Bounds on the spin states of a tetrahedral d⁴ complex

The cluster has eight orbitals and 10 electrons, with model parameters in eV:
- ion A: orbitals xz, yz, xy, z² and x²−y² at ε = −12.4, with xz, yz and xy raised by 1.5; U = 6, J = 0.8
- ligand L: orbitals xz, yz and xy at ε = 0; no interaction
Each atom has Σ εᵢnᵢ + U Σ nᵢ↑nᵢ↓, plus Kanamori's (U − 5J/2)nᵢnⱼ − 2J Sᵢ·Sⱼ + J(c†ᵢ↑c†ᵢ↓cⱼ↓cⱼ↑ + h.c.) for each pair of its orbitals. The hopping −t Σσ (c†ᵢσ cⱼσ + h.c.) has t = 1.5 for A(xz)–L(xz), A(yz)–L(yz) and A(xy)–L(xy). Ligand orbitals are named after the d orbitals whose symmetry they share.

E(S) is this finite model's lowest energy with total spin S, measured from −25 eV, the rounded minimum without hopping. Which spin is lowest, and how much of the Hilbert space does a proof need?

Bounds are rounded outwards (lower ones down, upper ones up, after a tiny safety margin that can shift even round values). Differences and percentages come from the printed numbers.

Write n(s) for an atom with n electrons and spin s. The atomic multiplets used below are
- A: 4(2) at −25; 4(1) at −22.811 and −20.3; 4(0) at −22.300 and −19.078; 5(5/2) at −21.5; 5(3/2) at −18.4, −17.5 and −15.9; 5(1/2) at −17.039, −16 and −14.093; 6(1) at −8.111; 6(0) at −6.511
- L: 0 for any filling

Sort the states of spin S into classes by the multiplet on each atom. If a state's parts have lengths xₖ, then ⟨H⟩ ≥ Σ fₖxₖ² − 2Σ τₖₗxₖxₗ, where fₖ is class k's atomic energy and τₖₗ, for l < k, is the norm of the hopping between two classes. So this comparison matrix's lowest eigenvalue bounds E(S) from below. H also conserves the parity of the electron count in each of {A(xz), L(xz)}, {A(yz), L(yz)}, {A(xy), L(xy)}, A(z²) and A(x²−y²), so each parity sector can have its own matrix, and E(S) is at least the least of their bounds. Numerically a lowest state lies in (even, even, even, even, even) for S = 0, (odd, even, even, odd, even) for S = 1 and (even, odd, odd, odd, odd) for S = 2. There the matrix has 34 classes for S = 0, 29 classes for S = 1 and 12 classes for S = 2, of which the table lists the main ones.

class | A L | f | τ to earlier rows, S = 0 | τ to earlier rows, S = 1 | τ to earlier rows, S = 2 | x² at the bound, S = 2 | true weight
1 | 4(2) 6(0) | 0 | no such state | no such state | – | 0.790 | 0.803
2 | 4(1) 6(0) | 2.189 | no such state | – | no such state | – | –
3 | 4(0) 6(0) | 2.7 | – | no such state | no such state | – | –
4 | 5(5/2) 5(1/2) | 3.5 | no such state | no such state | 1.64 to 1 | 0.122 | 0.119
5 | 4(1) 6(0) | 4.7 | no such state | – | no such state | – | –
6 | 4(0) 6(0) | 5.922 | – | no such state | no such state | – | –
7 | 5(3/2) 5(1/2) | 6.6 | no such state | 2.40 to 2, 0.420 to 5 | no such state | – | –
8 | 5(3/2) 5(1/2) | 7.5 | no such state | no such state | 2.01 to 1 | 0.055 | 0.050
9 | 5(1/2) 5(1/2) | 7.961 | 3.59 to 3, 0.504 to 6 | no such state | no such state | – | –
10 | 5(1/2) 5(1/2) | 9 | no such state | 2.08 to 2, 0.470 to 5 | no such state | – | –
11 | 5(3/2) 5(1/2) | 9.1 | no such state | no such state | 1.50 to 1 | 0.022 | 0.020
12 | 5(1/2) 5(1/2) | 10.907 | no such state | 0.895 to 2 | no such state | – | –
13 | 6(1) 4(1) | 16.889 | 3.57 to 9 | no such state | no such state | – | –
14 | 6(0) 4(0) | 18.489 | 2.66 to 9 | no such state | no such state | – | –
the rest | … | … | … | … | … | 0.011 | 0.008

With their entries unrounded, the whole matrices' lowest eigenvalues are at least 0.522, 0.253 and −1.428. Next, keep all states below a cut in f. Alone they give an upper bound. Keeping their coupling to the rest, whose own block is replaced by floors from its comparison matrix, gives a lower bound. For S = 2 the cuts keep 3, 5, 8, 62 and 98 of 420 states. The last row is a verified diagonalization, and the others took 17 s in all.

method | E(0) | E(1) | E(2)
classes by charge alone | ≥ 0.465 | ≥ 0.049 | ≥ −1.950
classes by multiplet | ≥ 0.522 | ≥ 0.171 | ≥ −1.450
classes by multiplet and parity | ≥ 0.522 | ≥ 0.253 | ≥ −1.428
cut at 1 eV | ≥ 0.522 | ≥ 0.253 | [−1.428, 0.001]
cut at 3 eV | [0.522, 2.700] | [0.253, 2.189] | [−1.428, 0.001]
cut at 6 eV | [0.522, 2.700] | [0.253, 2.189] | [−1.428, −0.650]
cut at 10 eV | [0.522, 0.877] | [0.253, 0.689] | [−1.428, −1.248]
cut at 16 eV | [0.529, 0.873] | [0.373, 0.568] | [−1.381, −1.248]
all states | [0.5604, 0.5605] | [0.4006, 0.4007] | [−1.3720, −1.3719]

For S = 2 the multiplet bound in the sector shown misses the last row's upper end by 0.0561 eV, or 4.1% of |E(2)|, which measures the gain from hopping. Making the true state's couplings between classes all negative changes nothing, so the slack comes from its parts not attaining the norms and floors. The ground state is a quintet, as the same diagonalization puts the spins not shown at or above 3.15 eV, and the triplet is 1772.5 to 1772.7 meV higher. Given its upper bound, the rows down to classes by charge alone already exclude the other spins shown.

With every hopping scaled, the bound by multiplet and parity and a Lanczos vector give these brackets.

factor | E(0) | E(1) | E(2) | width/|E(2)|
0.25 | [2.54794, 2.54812] | [2.06173, 2.06256] | [−0.09673, −0.09640] | 0.34%
0.5 | [2.1091, 2.1118] | [1.686, 1.699] | [−0.3794, −0.3746] | 1.3%
1.5 | [−1.824, −1.625] | [−1.974, −1.436] | [−2.994, −2.792] | 7.2%
2 | [−4.868, −4.235] | [−4.826, −3.636] | [−4.959, −4.507] | 10%